Magnetization curves of an Ising model on the hexagonal lattice of chains, with J₁, J₂, J₃ and J₅

The infinite hexagonal lattice of chains consists of the integer points (x, y, z), with metric R² = 3x² + 3xy + 3y² + 2z². Each site has a spin σ = ±1, and H = Σ J σᵢσⱼ, counting each pair once, with couplings labelled by symmetry class.

class | R² | example | pairs per site
1 | 2 | (0,0,0) to (0,0,1) | 1
2 | 3 | (0,0,0) to (1,0,0) | 3
3 | 5 | (0,0,0) to (1,0,1) | 6
5 | 9 | (0,0,0) to (1,1,0) | 3

Bound the least energy per site E₀ at each magnetization M from 0 to 1, for (J₁, J₂, J₃, J₅) = (−10, 6, 2, 3), (8, −3, 7, 7), (6, 1, 4, −3), (−3, 2, −1, 1) and (6, 1, 3, 1).

With spatial averages M = ⟨σ⟩ and C = ⟨σᵢσⱼ⟩, the energy per site is E = J₁C₁ + 3J₂C₂ + 6J₃C₃ + 3J₅C₅. An inequality that holds in every state of a small cluster can be averaged over all the cluster's symmetry images. That makes it a linear constraint on these moments in any configuration, periodic or not. Below, a, b, c, … are the values on a cluster's sites, in order, and brackets give the classes of their pairs. Coexisting domains of two structures attain the chord between their points (M, E). Kanamori's method proves a chord to be E₀ by writing E minus the chord as a sum of nonnegative terms.

For (−10, 6, 2, 3), E = −10C₁ + 18C₂ + 12C₃ + 9C₅. A search of periodic cells suggests these structures, with moments (M, C₁, C₂, C₃, C₅):
I: σ = −1 only where y ≡ 0 mod 2 (2-site cell); (0, 1, −1/3, −1/3, −1/3); E = −23
II: σ = −1 only at (0,0,0), with periods (0,0,1), (2,0,0), (0,2,0) (4-site cell); (1/2, 1, 0, 0, 0); E = −10
III: σ = +1 everywhere; (1, 1, 1, 1, 1); E = 29

On the right triangle a (0,0,0), b (1,0,0), c (0,0,1) [ac in class 1; ab in 2; bc in 3], ⟨(a+b−c)²⟩ = 3 − 2C₁ + 2C₂ − 2C₃ ≥ 1, as the sum is odd, so L₁ = 1 − C₁ + C₂ − C₃ ≥ 0.
On the tetrahedron a (0,0,0), b (1,1,0), c (1,0,1), d (0,1,1) [cd in 2; ac, ad, bc, bd in 3; ab in 5], ⟨(a+b+c+d−1)²⟩ = 5 − 8M + 2C₂ + 8C₃ + 2C₅ ≥ 1, so L₂ = 2 − 4M + C₂ + 4C₃ + C₅ ≥ 0.
On the centred triangle a (1,−1,0), b (−1,0,0), c (0,0,0), d (0,1,0) [ac, bc, cd in 2; ab, ad, bd in 5], ⟨(a+b+c+d−1)²⟩ = 5 − 8M + 6C₂ + 6C₅ ≥ 1, so L₃ = 2 − 4M + 3C₂ + 3C₅ ≥ 0.
Chord I–II is exact, as E − (26M − 23) = 9L₁ + (21/4)L₂ + (5/4)L₃ + (1 − C₁) ≥ 0.
On (0,0,0), (1,1,0) [in class 5], L₄ = ⟨(1−a)(1−b)⟩ = 1 − 2M + C₅ ≥ 0.
On (0,0,0), (1,0,1) [in class 3], L₅ = ⟨(1−a)(1−b)⟩ = 1 − 2M + C₃ ≥ 0.
On (0,0,0), (1,0,0) [in class 2], L₆ = ⟨(1−a)(1−b)⟩ = 1 − 2M + C₂ ≥ 0.
Chord II–III is exact, as E − (78M − 49) = 9L₄ + 12L₅ + 18L₆ + 10(1 − C₁) ≥ 0.

So in a field, with energy E − hM, M = 0 for 0 < h < 26, M = 1/2 for 26 < h < 78 and M = 1 for h > 78. A linear program at fixed M also bounds E₀, starting from the range that the one-site moment leaves each term alone (Fréchet's inequalities). The table gives its bound at the M of I and II as larger clusters are admitted, and the worst gap there, relative to the 23 by which I beats a random arrangement with the same M, which has E = 0.

M | 0 | 1/2 | gap
each term alone (Fréchet) | −49 | −10 | 113%
plus L on ≤ 3 sites | −49 | −10 | 113%
plus L on ≤ 4 sites | −23 | −10 | 0

For (8, −3, 7, 7), E = 8C₁ − 9C₂ + 42C₃ + 21C₅. The candidates are:
IV: σ = −1 only where z ≡ 0 mod 2 (2-site cell); (0, −1, 1, −1, 1); E = −38
V: σ = −1 only where y + 3z ≡ 0, 1 mod 6 (6-site cell); (1/3, −1/3, 5/9, −1/3, 1/9); E = −58/3
VI: σ = −1 only where y + 2z ≡ 0 mod 4 (4-site cell); (1/2, 0, 1/3, 0, 0); E = −3
III: M = 1, E = 62

On (0,0,0), (0,0,1) [in class 1], L₇ = ⟨(1−a)(1−b)⟩ = 1 − 2M + C₁ ≥ 0.
On a (1,−1,0), b (−1,0,0), c (0,0,0), d (0,1,0), e (0,0,1) [ce in 1; ac, bc, cd in 2; ae, be, de in 3; ab, ad, bd in 5], ⟨(a+b−c+d+e)²⟩ = 5 − 2C₁ − 6C₂ + 6C₃ + 6C₅ ≥ 1, so L₈ = 2 − C₁ − 3C₂ + 3C₃ + 3C₅ ≥ 0.
Chord IV–V is exact, as E − (56M − 38) = 6L₂ + 3L₅ + 13L₇ + 5L₈ ≥ 0.
On the tetrahedron a (1,−1,0), b (−1,0,0), c (0,1,0), d (0,0,1) [ad, bd, cd in 3; ab, ac, bc in 5], ⟨(a+b+c+d−1)²⟩ = 5 − 8M + 6C₃ + 6C₅ ≥ 1, so L₉ = 2 − 4M + 3C₃ + 3C₅ ≥ 0.
On the sites of L₃, ⟨(a+b−c+d−1)²⟩ = 5 − 4M − 6C₂ + 6C₅ ≥ 1, so L₁₀ = 2 − 2M − 3C₂ + 3C₅ ≥ 0.
Chord V–VI is exact, as E − (98M − 52) = 30L₅ + 8L₇ + 4L₉ + 3L₁₀ ≥ 0.
Chord VI–III is exact, as E − (130M − 68) = 12L₄ + 42L₅ + 8L₇ + 3L₁₀ ≥ 0.
So M = 0 for 0 < h < 56, M = 1/3 for 56 < h < 98, M = 1/2 for 98 < h < 130 and M = 1 for h > 130. At M = 0 the linear program's bound, with Fréchet's inequalities always kept, drops from −38 to −46 without L₂ and −45 without L₈. No other single L matters there.

For (6, 1, 4, −3), E = 6C₁ + 3C₂ + 24C₃ − 9C₅. The candidates are:
IV: M = 0, E = −36
VII: σ = −1 only where 2x − 2y + 3z ≡ 0, 2 mod 6 (6-site cell); (1/3, −1/3, 1/3, −1/3, 1); E = −18
VIII: σ = −1 only where 4x − 4y + 3z ≡ 0, 2 mod 12 (12-site cell); (2/3, 1/3, 1/3, 1/3, 1); E = 2
III: M = 1, E = 24

On the rectangle a (0,0,0), b (1,0,0), c (0,0,1), d (1,0,1) [ac, bd in 1; ab, cd in 2; ad, bc in 3], ⟨(a+b+c+d−1)²⟩ = 5 − 8M + 4C₁ + 4C₂ + 4C₃ ≥ 1, so L₁₁ = 1 − 2M + C₁ + C₂ + C₃ ≥ 0.
Chord IV–VII is exact, as E − (54M − 36) = 21L₅ + 3L₇ + 3L₁₁ + 9(1 − C₅) ≥ 0.
On a (0,0,0), b (1,0,0), c (0,1,0), d (0,0,1), e (1,0,1), f (0,1,1) [ad, be, cf in 1; ab, ac, bc, de, df, ef in 2; ae, af, bd, bf, cd, ce in 3], ⟨(a+b+c+d+e+f−3)²⟩ = 15 − 36M + 6C₁ + 12C₂ + 12C₃ ≥ 1, so L₁₂ = 7 − 18M + 3C₁ + 6C₂ + 6C₃ ≥ 0.
Chord VII–VIII is exact, as E − (60M − 38) = 21L₅ + (9/2)L₇ + (1/2)L₁₂ + 9(1 − C₅) ≥ 0.
Chord VIII–III is exact, as E − (66M − 42) = 24L₅ + 3L₆ + 6L₇ + 9(1 − C₅) ≥ 0.
So M = 0 for 0 < h < 54, M = 1/3 for 54 < h < 60, M = 2/3 for 60 < h < 66 and M = 1 for h > 66.

For (−3, 2, −1, 1), E = −3C₁ + 6C₂ − 6C₃ + 3C₅. The candidates are:
I: M = 0, E = −4
IX: σ = −1 only where y ≡ 0 mod 3 (3-site cell); (1/3, 1, 1/9, 1/9, −1/3); E = −4
III: M = 1, E = 0

On (2,0,0), (0,1,0), (1,2,0) [all pairs in class 5], (a+b+c)² ≥ 1 gives L₁₃ = 1 + 3C₅ ≥ 0.
On a (0,0,0), b (1,0,0), c (0,1,0), d (0,0,1), e (1,0,1) [ad, be in 1; ab, ac, bc, de in 2; ae, bd, cd, ce in 3], ⟨(a+b+c−d−e)²⟩ = 5 − 4C₁ + 8C₂ − 8C₃ ≥ 1, so L₁₄ = 1 − C₁ + 2C₂ − 2C₃ ≥ 0.
Chord I–IX is exact, as E + 4 = L₁₃ + 3L₁₄ ≥ 0.
Chord IX–III is exact, as E − (6M − 6) = 3L₄ + 3L₁₄ ≥ 0.
So M = 1/3 for 0 < h < 6 and M = 1 for h > 6. At M = 0 the linear program's bound drops from −4 to −5 without L₁₃ and −8 without L₁₄. No other single L matters there.

For (6, 1, 3, 1), E = 6C₁ + 3C₂ + 18C₃ + 3C₅. The candidates are:
IV: M = 0, E = −18
V: M = 1/3, E = −6
VI: M = 1/2, E = 1
X: σ = −1 only at (0,0,0), with periods (0,0,2), (2,0,0), (0,2,0) (8-site cell); (3/4, 1/2, 1/2, 1/2, 1/2); E = 15
III: M = 1, E = 30

Chord IV–V is exact, as E − (36M − 18) = 3L₂ + 6L₅ + 6L₇ ≥ 0.
On a (1,−1,0), b (1,0,0), c (2,0,0), d (0,1,0), e (0,0,1), f (1,0,1), g (1,1,1), add these lines, whose means follow the arrows:
  −2(a + b + c + e + g) − 3(d + f) → −16M
  bf → C₁
  bd + ef + fg → 3C₂
  2df + ae + af + be + bg + cf + cg + de + dg → 10C₃
  ac + ad + cd → 3C₅
Over 2⁷ states the least sum is −7, so L₁₅ = 7 − 16M + C₁ + 3C₂ + 10C₃ + 3C₅ ≥ 0.
Chord V–VI is exact, as E − (42M − 20) = 8L₅ + 5L₇ + L₁₅ ≥ 0.
On a (1,0,0), b (2,0,0), c (0,1,0), d (1,1,0), e (2,1,0), f (0,2,0), g (1,2,0), k (1,0,1), l (2,0,1), m (0,1,1), o (1,1,1), p (2,1,1), r (0,2,1), s (1,2,1), add:
  −7(a + b + c + e + f + g + k + l + m + p + r + s) − 10(d + o) → −104M
  2do + ak + bl + cm + ep + fr + gs → 8C₁
  ab + ac + ad + bd + be + cd + cf + de + df + dg + eg + fg + kl + km + ko + lo + lp + mo + mr + op + or + os + ps + rs → 24C₂
  al + am + ao + bk + bo + bp + ck + co + cr + dk + dl + dm + dp + dr + ds + el + eo + es + fm + fo + fs + go + gp + gr → 24C₃
  ae + af + bc + bg + cg + ef + kp + kr + lm + ls + ms + pr → 12C₅
Over 2¹⁴ states the least sum is −44, so L₁₆ = 11 − 26M + 2C₁ + 6C₂ + 6C₃ + 3C₅ ≥ 0.
Chord VI–X is exact, as E − (56M − 27) = (3/2)L₄ + 15L₅ + 5L₇ + (1/2)L₁₆ ≥ 0.
Chord X–III is exact, as E − (60M − 30) = 3L₄ + 18L₅ + 3L₆ + 6L₇ ≥ 0.
So M = 0 for 0 < h < 36, M = 1/3 for 36 < h < 42, M = 1/2 for 42 < h < 56, M = 3/4 for 56 < h < 60 and M = 1 for h > 60.

The searches whose results were kept took 0.9 s, with candidate clusters and inequalities already listed.